Inner projections for two particles in a two-dimensional trap, with inverse-quartic repulsion

Two particles in ℝ² have H = ½(p₁² + p₂² + r₁² + r₂²) + V in oscillator units, with V = 50/r⁴ at distance r. E is the lowest level with relative angular momentum 3 (as for polarized fermions) and an unexcited centre of mass.

Bounds are rounded outwards (lower ones down, upper ones up). Gaps come from the printed numbers.

Write the state as f(r) times the free r³ exp(−r²/4). On f, H = 5 + K + V, and means ⟨…⟩ have the weight r⁷ exp(−r²/2). Here Krᵏ = k rᵏ − k(k + 6) rᵏ⁻², so Kr = −7/r + r and Kr² = −16 + 2r². Its levels are 0, 2, 4, … ⟨Krᵏ⟩ = 0 and ⟨r⟩ = μ = (35/16)√(π/2) ≈ 2.741625 give ⟨r⁻¹⟩ = (1/7)μ, ⟨r²⟩ = 8, ⟨r³⟩ = 9μ, ⟨r⁴⟩ = 80, ⟨r⁵⟩ = 99μ, ⟨r⁶⟩ = 960, ⟨r⁷⟩ = 1287μ and ⟨r⁸⟩ = 13440.

Schwarz's inequality gives V ≥ |g⟩⟨g|/⟨g²/V⟩ for any g. Choosing g = (K − ε)f makes this weaker repulsion solvable: it lifts as many of K's levels above ε as the quadratic form G = ⟨fg⟩ + ⟨g²/V⟩ has negative directions. Try f = 1, with Kf = 0 and 1/V = r⁴/50:
⟨r⁴f²⟩ = ⟨r⁴⟩ = 80.
So G = (8/5)ε² − ε, negative from 0 to 0.625. Hence E − 5 ≥ 0.625.

At ε = 1.002, one level must be lifted:
f = 1 − 0.83r + 0.0017r²
g = 5.81/r − 1.0292 + 0.00166r + 0.0016966r²
⟨fg⟩ ≈ ⟨5.81/r − 5.8515 + 0.865773r − 0.00143084r² − 0.00140536r³ + 2.88422×10⁻⁶r⁴⟩ ≈ −1.24822
⟨g²/V⟩ ≈ ⟨0.675122r² − 0.239186r³ + 0.0215708r⁴ + 0.000325951r⁵ − 0.0000697905r⁶ + 1.12654×10⁻⁷r⁷ + 5.75690×10⁻⁸r⁸⟩ ≈ 1.24746.
G ≈ −0.00076 < 0, so E − 5 ≥ 1.002. Bazley's projection on 1, 2, 4, 8 and 16 of K's eigenfunctions gives 0.625, 0.925, 1.0025, 1.00564 and 1.005921.

Building f from the first n of 1, r, r², …, with Rayleigh–Ritz in the same, encloses E − 5. Gaps are relative to V's shift of this level, about 1.01.
n | lower | upper | gap | time
2 | 1.002 | 1.018 | 1.6% | 9 ms
3 | 1.0023 | 1.0115 | 0.91% | 10 ms
4 | 1.0038 | 1.0072 | 0.34% | 10 ms
6 | 1.00584 | 1.00605 | 0.021% | 20 ms
8 | 1.005971 | 1.006011 | 0.0040% | 30 ms
12 | 1.0059861 | 1.0059879 | 0.00018% | 60 ms
16 | 1.00598677 | 1.00598692 | 1.5×10⁻⁵% | 0.10 s
24 | 1.0059868874 | 1.0059868892 | 1.8×10⁻⁷% | 0.25 s
So 6.0059868874 ≤ E ≤ 6.0059868892.